Order of two Bloch levels at M in a hexagonal lattice with space group P6₃22

A particle in the infinite continuum has H = −∇² + V, with

V = 0.2 C₁ − 0.2 C₂
C₁ = [sin x − sin y − sin(x − y)] sin z
C₂ = [sin(2x − y) − sin(x − 2y) − sin(x + y)] cos z

The coordinates are the phases bᵢ·r of the cell's reciprocal basis, so ∇² = ∂x² + ∂x∂y + ∂y² + 0.25∂z², with energies in units of ħ²b₁²/2m. Reciprocal vectors G = (h, j, l) have integer entries, and |G|² = h² + hj + j² + 0.25l².

At Bloch vector k = (1/2, 0, 0), sector A is odd under (x, y, z) → (−x, −x + y, −z) and (−x, −y, z + π). Sector B is even under (−x, −x + y, −z) and (−x, −y, z + π). Bound their lowest levels, E_A and E_B, and Δ = E_B − E_A.

Bounds are rounded outwards (lower ones down, upper ones up), and each term in a sum's upper bound is rounded up. Percentages and bounds on Δ come from the printed numbers.

Term by term V ≥ −(0.2×3 + 0.2×3) = −1.2, and subdividing the cell proves V ≥ v = −0.52.

Sector A has symmetrized waves of kinetic energy 0.25, 0.5, 1, …, of which eight are needed.

function | kinetic energy t | mean square
f₁ = sin(x/2) | 0.25 | 1/2
f₂ = cos(x/2) sin z | 0.5 | 1/4
f₃ = cos(x/2 − y) sin z | 1 | 1/4
f₄ = cos(3x/2 − y) cos z − cos(x/2 + y) cos z | 2 | 1/2
f₅ = cos(3x/2 − y) sin z + cos(x/2 + y) sin z | 2 | 1/2
f₆ = cos(3x/2) sin z | 2.5 | 1/4
f₇ = cos(3x/2 − 2y) cos z − cos(x/2 − 2y) cos z | 3.5 | 1/2
f₈ = cos(5x/2 − y) cos z − cos(3x/2 + y) cos z | 5 | 1/2

C₁f₁ = (1/2) f₂ − f₃ + (1/2) f₅ − (1/2) f₆
C₂f₁ = (1/2) f₄ + (1/2) f₇ − (1/2) f₈
Vf₁ = 0.1 f₂ − 0.2 f₃ − 0.1 f₄ + 0.1 f₅ − 0.1 f₆ − 0.1 f₇ + 0.1 f₈

So f₁ has energy θ = 0.25, and squared couplings (after normalization) w₂ = 0.1²/2 = 0.005, w₃ = 0.2²/2 = 0.02, w₄ = 0.1² = 0.01, w₅ = 0.1² = 0.01, w₆ = 0.1²/2 = 0.005, w₇ = 0.1² = 0.01 and w₈ = 0.1² = 0.01. W = V − v is nonnegative with mean 0.52 in f₁, so Cauchy–Schwarz gives W ≥ |Wf₁⟩⟨Wf₁|/⟨f₁, Wf₁⟩ (Aronszajn). This rank-one term lifts the lowest level of −∇² + v from −0.27 to at least E, for any E between that and the next level, −0.02, at which Σ w/(t + v − E) ≤ 0.52²/(E + 0.27) − 0.52. At E = −0.03 the left side is 0.005/0.01 + 0.02/0.51 + 0.02/1.51 + 0.005/2.01 + 0.01/3.01 + 0.01/4.51 ≤ 0.500 + 0.040 + 0.014 + 0.003 + 0.004 + 0.003 = 0.564 and the right is at least 0.606, so E_A ≥ −0.03. V averages 0 in f₃, so f₁ + u f₃ has energy (0.25 − 0.2 u + 0.5 u²)/(1 + 0.5 u²), and u = 0.26 gives E_A ≤ 0.23.

Sector B starts at t = 0.25, 0.5, 0.75, …, of which seven are needed.

function | t | mean square
g₁ = cos(x/2) | 0.25 | 1/2
g₂ = sin(x/2) sin z | 0.5 | 1/4
g₃ = sin(3x/2 − y) sin z + sin(x/2 + y) sin z | 2 | 1/2
g₄ = sin(3x/2 − y) cos z − sin(x/2 + y) cos z | 2 | 1/2
g₅ = sin(3x/2) sin z | 2.5 | 1/4
g₆ = sin(3x/2 − 2y) cos z + sin(x/2 − 2y) cos z | 3.5 | 1/2
g₇ = sin(5x/2 − y) cos z − sin(3x/2 + y) cos z | 5 | 1/2

C₁g₁ = (1/2) g₂ − (1/2) g₃ + (1/2) g₅
C₂g₁ = (1/2) g₄ − (1/2) g₆ + (1/2) g₇
Vg₁ = 0.1 g₂ − 0.1 g₃ − 0.1 g₄ + 0.1 g₅ + 0.1 g₆ − 0.1 g₇

Here θ = 0.25, and w₂ = 0.1²/2 = 0.005, w₃ = 0.1² = 0.01, w₄ = 0.1² = 0.01, w₅ = 0.1²/2 = 0.005, w₆ = 0.1² = 0.01 and w₇ = 0.1² = 0.01. Now W has mean 0.52, and E = −0.03 lies between −0.27 and −0.02. The sum is 0.005/0.01 + 0.02/1.51 + 0.005/2.01 + 0.01/3.01 + 0.01/4.51 ≤ 0.500 + 0.014 + 0.003 + 0.004 + 0.003 = 0.524, against 0.52²/0.24 − 0.52 ≥ 0.606, so E_B ≥ −0.03. V averages 0 in g₂, so g₁ + u g₂ has energy (0.25 + 0.1 u + 0.25 u²)/(1 + 0.5 u²), and u = −0.37 gives E_B ≤ 0.24.

So far −0.26 ≤ Δ ≤ 0.27, which leaves the order open. Now let P project on a sector's n functions of least kinetic energy, listed above or not. Ritz's upper bound ignores the rest. Schur's lower bound keeps the couplings to them, but lowers V to −0.52 among them. Aronszajn's lowers W = V + 0.52 ≥ 0 to WP(PWP)⁻¹PW, and also bounds the second level, which Temple's inequality needs.

sector | n | Ritz (upper) | Schur | Aronszajn | Temple | (upper − best lower)/splitting | time
A | 1 | 0.25 | −0.05 | −0.03 | no bound | 1377% | 4 ms
A | 3 | 0.208 | 0.181 | 0.183 | 0.040 | 123% | 4 ms
A | 8 | 0.1959 | 0.1868 | 0.1871 | 0.1113 | 43% | 4 ms
A | 18 | 0.1904 | 0.1880 | 0.1880 | 0.1574 | 12% | 5 ms
A | 41 | 0.188304 | 0.188269 | 0.188269 | 0.187440 | 0.17% | 9 ms
A | 92 | 0.1882732 | 0.1882713 | 0.1882713 | 0.1882028 | 0.0093% | 23 ms
A | 204 | 0.18827147 | 0.18827145 | 0.18827145 | 0.18827135 | 9.8×10⁻⁵% | 0.1 s
B | 1 | 0.25 | −0.04 | −0.03 | no bound | 1377% | 5 ms
B | 3 | 0.229 | 0.201 | 0.203 | −0.026 | 128% | 5 ms
B | 7 | 0.228 | 0.202 | 0.204 | 0.008 | 118% | 6 ms
B | 17 | 0.2134 | 0.2078 | 0.2079 | 0.1274 | 27% | 8 ms
B | 38 | 0.208633 | 0.208596 | 0.208597 | 0.207458 | 0.18% | 13 ms
B | 84 | 0.2086029 | 0.2085989 | 0.2085989 | 0.2084079 | 0.020% | 29 ms
B | 186 | 0.20859909 | 0.20859908 | 0.20859908 | 0.20859878 | 4.9×10⁻⁵% | 0.1 s

Hence 0.02032761 ≤ Δ ≤ 0.02032764, and A is lower. Among all the levels at this k (uncertified), E_A is band 1 and E_B is band 2.

First-order perturbation theory gives Δ = 0, missing the splitting. Second order gives 0.25 − 0.005/0.25 − 0.02/0.75 − 0.02/1.75 − 0.005/2.25 − 0.01/3.25 − 0.01/4.75 ≈ 0.1845 for A, which is provably too low, by about 19% of |Δ|. For B it gives 0.25 − 0.005/0.25 − 0.02/1.75 − 0.005/2.25 − 0.01/3.25 − 0.01/4.75 ≈ 0.2112, which is provably too high, by about 13% of |Δ|.

Against E_B ≈ 0.20860, at n = 7 the Ritz value, 0.22714, is 0.01854 too high and the Schur bound, 0.20282, is 0.00578 too low. The omitted part of the state has mean kinetic energy 2.4 and mean potential −0.03 (uncertified), where the bound assumes −0.52. Giving every omitted function the least of their kinetic energies, 2, makes the Schur bound 0.19254, which multiplies its error by 2.8. Using the floor −1.2 instead makes the Schur bound 0.18246, which multiplies its error by 4.5.